Energy bounds for the spin-1 XXZ chain with random bonds

An infinite chain has spins Sₙ of length 1 (ħ = 1). A bond of type A adds SˣₙSˣₙ₊₁ + SʸₙSʸₙ₊₁ + 0.5 SᶻₙSᶻₙ₊₁ to H, and one of type B adds 0.5 (SˣₙSˣₙ₊₁ + SʸₙSʸₙ₊₁) + 0.25 SᶻₙSᶻₙ₊₁. Each bond is independently A with probability 1/2. Bound the ground-state energy per site, e.

Bounds are rounded outwards (lower ones down, upper ones up). Gaps and percentages come from the printed numbers.

Share each term equally among the windows of three spins that hold it. H is the sum of the windows' operators, so e is at least the mean of their lowest levels.

bonds | frequency | operator | lowest level
AA | 1/4 | 0.5 (Sˣ₁Sˣ₂ + Sʸ₁Sʸ₂) + 0.25 Sᶻ₁Sᶻ₂ + 0.5 (Sˣ₂Sˣ₃ + Sʸ₂Sʸ₃) + 0.25 Sᶻ₂Sᶻ₃ | −(1 + √97)/8 ≈ −1.3561
AB | 1/4 | 0.5 (Sˣ₁Sˣ₂ + Sʸ₁Sʸ₂) + 0.25 Sᶻ₁Sᶻ₂ + 0.25 (Sˣ₂Sˣ₃ + Sʸ₂Sʸ₃) + 0.125 Sᶻ₂Sᶻ₃ | −1.0343
BA | 1/4 | 0.25 (Sˣ₁Sˣ₂ + Sʸ₁Sʸ₂) + 0.125 Sᶻ₁Sᶻ₂ + 0.5 (Sˣ₂Sˣ₃ + Sʸ₂Sʸ₃) + 0.25 Sᶻ₂Sᶻ₃ | −1.0343
BB | 1/4 | 0.25 (Sˣ₁Sˣ₂ + Sʸ₁Sʸ₂) + 0.125 Sᶻ₁Sᶻ₂ + 0.25 (Sˣ₂Sˣ₃ + Sʸ₂Sʸ₃) + 0.125 Sᶻ₂Sᶻ₃ | −(1 + √97)/16 ≈ −0.6781

So e ≥ −1.0257.

From above, cut the chain into blocks in symmetrized ground states, so that cut bonds average to zero. For example, open blocks have ground energies −1.686 for A, −0.843 for B, −4.011 for AAA, −3.291 for AAB, −3.558 for ABA, −2.767 for ABB, −2.610 for BAB and −2.006 for BBB. Cuts chosen from left to right, each after seeing the bonds of the longest allowed block and the next bond, give e ≤ −0.655 for blocks of up to 2 spins, −0.803 for 4, −0.851 for 6 and −0.872 for 8.

In the optimized lower bounds below, each window may pass to the next any operator on their common spins, which can beat the shares printed above. A gap is the distance to −0.872, as a fraction of |e| ≈ 0.872.

spins | words | equal shares | gap | optimized | gap | time
3 | 4 | −1.0257 | 18% | −1.006 | 15% | 0.3 s
4 | 8 | −1.013 | 16% | −0.985 | 13% | 2 s

Hence −0.985 ≤ e ≤ −0.872. The lower bound comes from the optimized windows of four spins in this table, by a separate certificate that is not printed. As an uncertified estimate, a matrix-product state on a typical sample of 1500 bonds has −0.928 per site, which suggests that roughly 50% of this gap is the upper bound's.